Thermal correlation of the spin-½ XYZ model on the honeycomb lattice at T = 16

The infinite honeycomb lattice has sites A and B in each cell (x,y). The bonds are A–B, A–B(−1,0), A–B(0,−1) and their translates, where a bare letter means cell 0. Each site has Pauli matrices X, Y, Z, and H is the sum of −XᵢXⱼ + 2 YᵢYⱼ − 3 ZᵢZⱼ over bonds. Bound ⟨Z₁Z₂⟩, where spin 1 is on A and spin 2 is on B, in any equilibrium state at temperature T = 16 that has all of H's symmetries.

Bounds are rounded outwards (lower ones down, upper ones up), unless marked "about". Gaps come from the printed numbers.

In equilibrium no local operator a can lower the free energy, which gives the energy–entropy balance ⟨a†[H,a]⟩/T ≥ ⟨a†a⟩ ln(⟨a†a⟩/⟨aa†⟩). The right side is convex, and so at least its tangent (1 + t)⟨a†a⟩ − c⟨aa†⟩ whenever c ≥ eᵗ.

Number the nearby sites 3 = B(−1,0), 4 = B(0,−1), 5 = A(1,0), 6 = A(0,1). Then [H, X₁] = −4iZ₁Y₂ − 6iY₁Z₂ − 4iZ₁Y₃ − 6iY₁Z₃ − 4iZ₁Y₄ − 6iY₁Z₄ and [H, Z₁] = 2iY₁X₂ + 4iX₁Y₂ + 2iY₁X₃ + 4iX₁Y₃ + 2iY₁X₄ + 4iX₁Y₄, and so on. Symmetry, with complex conjugation, reduces the averages needed below to m₁ = ⟨Z₁Z₂⟩, m₂ = ⟨X₁X₂⟩, m₃ = ⟨Y₁Y₂⟩, m₄ = ⟨Z₂Z₃⟩, m₅ = ⟨Y₂Y₃⟩ and m₆ = ⟨X₂X₃⟩. Each inequality is scaled to whole numbers.

For a lower bound:
a = X₁X₂ − Y₁Y₂ has ⟨a†a⟩ = 2 + 2m₁, ⟨aa†⟩ = 2 + 2m₁ and ⟨a†[H,a]⟩ = 48m₁ + 8m₂ − 16m₃ + 48m₄, and with t = 0, c = 1 gives 6m₁ + m₂ − 2m₃ + 6m₄ ≥ 0.
a = −iY₂ − Z₁X₂ has ⟨a†a⟩ = 2 − 2m₁, ⟨aa†⟩ = 2 + 2m₁ and ⟨a†[H,a]⟩ = −12 + 36m₁ + 12m₂ − 12m₃ − 24m₄, and with t = −1/8, c = 23/26 gives −38 + 300m₁ + 39m₂ − 39m₃ − 78m₄ ≥ 0.
a = −iY₂ − X₁Z₂ − iY₁ − Z₁X₂ has ⟨a†a⟩ = 4 − 4m₁ + 4m₂ + 4m₃, ⟨aa†⟩ = 4 + 4m₁ − 4m₂ + 4m₃ and ⟨a†[H,a]⟩ = −16 + 64m₁ − 48m₃ − 48m₄ − 32m₅ + 16m₆, and with t = −1/8, c = 23/26 gives −25 + 287m₁ − 183m₂ − 77m₃ − 78m₄ − 52m₅ + 26m₆ ≥ 0.
a = X₂ − X₁ − iY₁Z₂ + iZ₁Y₂ has ⟨a†a⟩ = 4 − 4m₁ − 4m₂ − 4m₃, ⟨aa†⟩ = 4 + 4m₁ − 4m₂ + 4m₃ and ⟨a†[H,a]⟩ = −8 + 56m₁ + 24m₂ − 24m₃ − 48m₄ + 32m₅ − 16m₆, and with t = 1/4, c = 9/7 gives −5 + 191m₁ + 19m₂ + 121m₃ − 42m₄ + 28m₅ − 14m₆ ≥ 0.
Added with weights 175, 7, 3, 7, these make −376 + 5348m₁ + 32m₂ − 7m₃ − 24m₄ + 40m₅ − 20m₆ ≥ 0. As no m exceeds 1 in size, m₁ ≥ 253/5348, about 0.047.

For an upper bound:
a = X₁X₂ + Y₁Y₂ has ⟨a†a⟩ = 2 − 2m₁, ⟨aa†⟩ = 2 − 2m₁ and ⟨a†[H,a]⟩ = 48m₁ + 8m₂ − 16m₃ − 48m₄, and with t = 0, c = 1 gives 6m₁ + m₂ − 2m₃ − 6m₄ ≥ 0.
a = −iY₂ + X₁Z₂ − iY₁ + Z₁X₂ has ⟨a†a⟩ = 4 + 4m₁ − 4m₂ + 4m₃, ⟨aa†⟩ = 4 − 4m₁ + 4m₂ + 4m₃ and ⟨a†[H,a]⟩ = 16 + 64m₁ − 16m₃ + 48m₄ − 32m₅ − 16m₆, and with t = 1, c = 11/4 gives 4 − 15m₁ + 19m₂ + 2m₃ + 3m₄ − 2m₅ − m₆ ≥ 0.
a = −iY₂ − X₁Z₂ + iY₁ + Z₁X₂ has ⟨a†a⟩ = 4 + 4m₁ + 4m₂ − 4m₃, ⟨aa†⟩ = 4 − 4m₁ − 4m₂ − 4m₃ and ⟨a†[H,a]⟩ = 32 + 80m₁ + 48m₂ − 64m₃ + 48m₄ + 32m₅ + 16m₆, and with t = 1, c = 11/4 gives 5 − 14m₁ − 16m₂ − 7m₃ + 3m₄ + 2m₅ + m₆ ≥ 0.
a = X₂ + X₁ − iY₁Z₂ − iZ₁Y₂ has ⟨a†a⟩ = 4 + 4m₁ + 4m₂ − 4m₃, ⟨aa†⟩ = 4 − 4m₁ + 4m₂ + 4m₃ and ⟨a†[H,a]⟩ = 40 + 88m₁ + 56m₂ − 72m₃ + 48m₄ + 32m₅ + 16m₆, and with t = 3/2, c = 9/2 gives 21 − 45m₁ + 23m₂ + 47m₃ + 6m₄ + 4m₅ + 2m₆ ≥ 0.
The positive operator (1 − X₂X₃)(1 − Y₂Y₃) gives 1 − m₄ − m₅ − m₆ ≥ 0.
Added with weights 11, 8, 13, 2, 9, these make 148 − 326m₁ + m₂ − 3m₃ + 9m₅ ≥ 0. As no m exceeds 1 in size, m₁ ≤ 161/326, about 0.494.

Imposing this for every a on k connected sites, at 12 equally spaced t up to ±1.1, with stationarity and positive density matrices on k + 1 sites, is a semidefinite program. Gaps are relative to a 14-site cluster's uncertified 0.19.
k | shapes of k sites | unknown averages | m₁ ≥ | m₁ ≤ | gap | time
1 | 1 | 3 | −0.186 | 1.000 | 624% | 0.1 s
2 | 1 | 6 | 0.072 | 0.449 | 198% | 0.1 s
3 | 1 | 51 | 0.104 | 0.330 | 119% | 1 s

At k = 3, the range is [−1.000, 1.000] without the balance inequalities, [0.103, 0.947] with only the negative t, [0.094, 0.332] with only the positive t, and [0.102, 0.342] with four t up to ±0.9. Leaving out stationarity gives [0.104, 0.334]. At other temperatures, with the t spaced to suit, it is [0.041, 0.055] at T = 64, [0.072, 0.128] at T = 32, [0.114, 0.734] at T = 8 and [0.105, 0.948] at T = 4.